Local energies for Rydberg atoms with blockade on a graph of six sites and ten bonds

The bonds ⟨ij⟩ are 1–2, 1–3, 1–4, 2–4, 2–5, 3–4, 3–5, 3–6, 4–5, 5–6. Each atom is 0 or 1 (excited, at energy δ), and bonded atoms are never both excited. Each allowed flip has amplitude −g. Enclose the lowest eigenvalue E₀ for
  (a) g = 1; δ = −3
  (b) g = 1; δ = 4
  (c) g = 1; δ = −6

Bounds are rounded outwards (lower ones down, upper ones up). Percentages come from the rounded numbers as printed.

(a) No off-diagonal element is positive, so by Perron–Frobenius some ground state is nonnegative and has every symmetry. Up to the site permutation (1 2)(3 5), the amplitudes (with their weights) are ψ₁ on 000000 (1), ψ₂ on 100000 (2), ψ₃ on 001000 (2), ψ₄ on 000100 (1), ψ₅ on 000001 (1), ψ₆ on 100010 (2), ψ₇ on 100001 (2), ψ₈ on 000101 (1). The weight w counts the configurations that share an amplitude. H is symmetric for the squared norm Σ wψ², and ⟨H⟩ = Σ wψ(Hψ)/Σ wψ². On the amplitudes, H acts as
  (Hψ)₁ = −2ψ₂ − 2ψ₃ − ψ₄ − ψ₅
  (Hψ)₂ = −ψ₁ − 3ψ₂ − ψ₆ − ψ₇
  (Hψ)₃ = −ψ₁ − 3ψ₃ − ψ₆
  (Hψ)₄ = −ψ₁ − 3ψ₄ − ψ₈
  (Hψ)₅ = −ψ₁ − 3ψ₅ − 2ψ₇ − ψ₈
  (Hψ)₆ = −ψ₂ − ψ₃ − 6ψ₆
  (Hψ)₇ = −ψ₂ − ψ₅ − 6ψ₇
  (Hψ)₈ = −ψ₄ − ψ₅ − 6ψ₈
The row sums are −6, −6, −5, −5, −7, −8, −8, −8, so E₀ ≥ −8 (Gershgorin).

For any positive ψ, the lowest level is a weighted average of the entry-by-entry ratios Hψ/ψ, as the overlap of ψ with that nonnegative ground state shows. So the least ratio is a lower bound (Barta), while ⟨H⟩ is an upper bound. ψ = (3, 3, 2, 3, 5, 4, 6, 6) gives Hψ = (−18, −22, −13, −18, −36, −29, −44, −44), with ratios of about −6, −7.33, −6.5, −6, −7.2, −7.25, −7.33, −7.33. The least gives E₀ ≥ −22/3 ≥ −7.3334, and ⟨H⟩ = (−54 − 132 − 52 − 54 − 180 − 232 − 528 − 264)/(9 + 18 + 8 + 9 + 25 + 32 + 72 + 36) = −136/19 ≤ −7.1578.

ψ = (6, 8, 4, 5, 13, 10, 17, 15) gives Hψ = (−42, −57, −28, −36, −94, −72, −123, −108), with ratios of about −7, −7.125, −7, −7.2, −7.23, −7.2, −7.24, −7.2. The least gives E₀ ≥ −123/17 ≥ −7.2353, and ⟨H⟩ = (−252 − 912 − 224 − 180 − 1222 − 1440 − 4182 − 1620)/(36 + 128 + 32 + 25 + 169 + 200 + 578 + 225) ≤ −7.2017.

Hence −7.2353 ≤ E₀ ≤ −7.2017, a gap of 2.8% of the trial energy's depth below the best unsymmetrized configuration (at −6). Numerically (uncertified) E₀ ≈ −7.2032, so the lower bound has 96% of the slack.

(b) Now
  (Hψ)₁ = −2ψ₂ − 2ψ₃ − ψ₄ − ψ₅
  (Hψ)₂ = −ψ₁ + 4ψ₂ − ψ₆ − ψ₇
  (Hψ)₃ = −ψ₁ + 4ψ₃ − ψ₆
  (Hψ)₄ = −ψ₁ + 4ψ₄ − ψ₈
  (Hψ)₅ = −ψ₁ + 4ψ₅ − 2ψ₇ − ψ₈
  (Hψ)₆ = −ψ₂ − ψ₃ + 8ψ₆
  (Hψ)₇ = −ψ₂ − ψ₅ + 8ψ₇
  (Hψ)₈ = −ψ₄ − ψ₅ + 8ψ₈
The row sums are −6, 1, 2, 2, 0, 6, 6, 6, so E₀ ≥ −6.

ψ = (3, 1, 1, 1, 1, 1, 1, 1) gives Hψ = (−6, −1, 0, 0, −2, 6, 6, 6), with ratios −2, −1, 0, 0, −2, 6, 6, 6. The least gives E₀ ≥ −2, and ⟨H⟩ = (−18 − 2 − 2 + 12 + 12 + 6)/(9 + 2 + 2 + 1 + 1 + 2 + 2 + 1) = 2/5 = 0.4.

ψ = (19, 4, 4, 4, 5, 1, 1, 1) gives Hψ = (−25, −5, −4, −4, −2, 0, −1, −1), with ratios of about −1.32, −1.25, −1, −1, −0.4, 0, −1, −1. The least gives E₀ ≥ −25/19 ≥ −1.3158, and ⟨H⟩ = (−475 − 40 − 32 − 16 − 10 − 2 − 1)/(361 + 32 + 32 + 16 + 25 + 2 + 2 + 1) = −192/157 ≤ −1.2229.

Hence −1.3158 ≤ E₀ ≤ −1.2229, a gap of 7.6% of the trial energy's depth below the best unsymmetrized configuration (at 0). Numerically E₀ ≈ −1.2329, so the lower bound has 89% of the slack.

(c) Now
  (Hψ)₁ = −2ψ₂ − 2ψ₃ − ψ₄ − ψ₅
  (Hψ)₂ = −ψ₁ − 6ψ₂ − ψ₆ − ψ₇
  (Hψ)₃ = −ψ₁ − 6ψ₃ − ψ₆
  (Hψ)₄ = −ψ₁ − 6ψ₄ − ψ₈
  (Hψ)₅ = −ψ₁ − 6ψ₅ − 2ψ₇ − ψ₈
  (Hψ)₆ = −ψ₂ − ψ₃ − 12ψ₆
  (Hψ)₇ = −ψ₂ − ψ₅ − 12ψ₇
  (Hψ)₈ = −ψ₄ − ψ₅ − 12ψ₈
The row sums are −6, −9, −8, −8, −10, −14, −14, −14, so E₀ ≥ −14.

ψ = (1, 2, 1, 1, 3, 4, 6, 5) gives Hψ = (−10, −23, −11, −12, −36, −51, −77, −64), with ratios of about −10, −11.5, −11, −12, −12, −12.75, −12.83, −12.8. The least gives E₀ ≥ −77/6 ≥ −12.8334, and ⟨H⟩ = (−10 − 92 − 22 − 12 − 108 − 408 − 924 − 320)/(1 + 8 + 2 + 1 + 9 + 32 + 72 + 25) = −12.64.

ψ = (3, 5, 2, 3, 9, 10, 20, 17) gives Hψ = (−26, −63, −25, −38, −114, −127, −254, −216), with ratios of about −8.67, −12.6, −12.5, −12.67, −12.67, −12.7, −12.7, −12.71. The least gives E₀ ≥ −216/17 ≥ −12.7059, and ⟨H⟩ = (−78 − 630 − 100 − 114 − 1026 − 2540 − 10160 − 3672)/(9 + 50 + 8 + 9 + 81 + 200 + 800 + 289) = −9160/723 ≤ −12.6694.

Hence −12.7059 ≤ E₀ ≤ −12.6694, a gap of 5.5% of the trial energy's depth below the best unsymmetrized configuration (at −12). Numerically E₀ ≈ −12.6785, so the lower bound has 75% of the slack.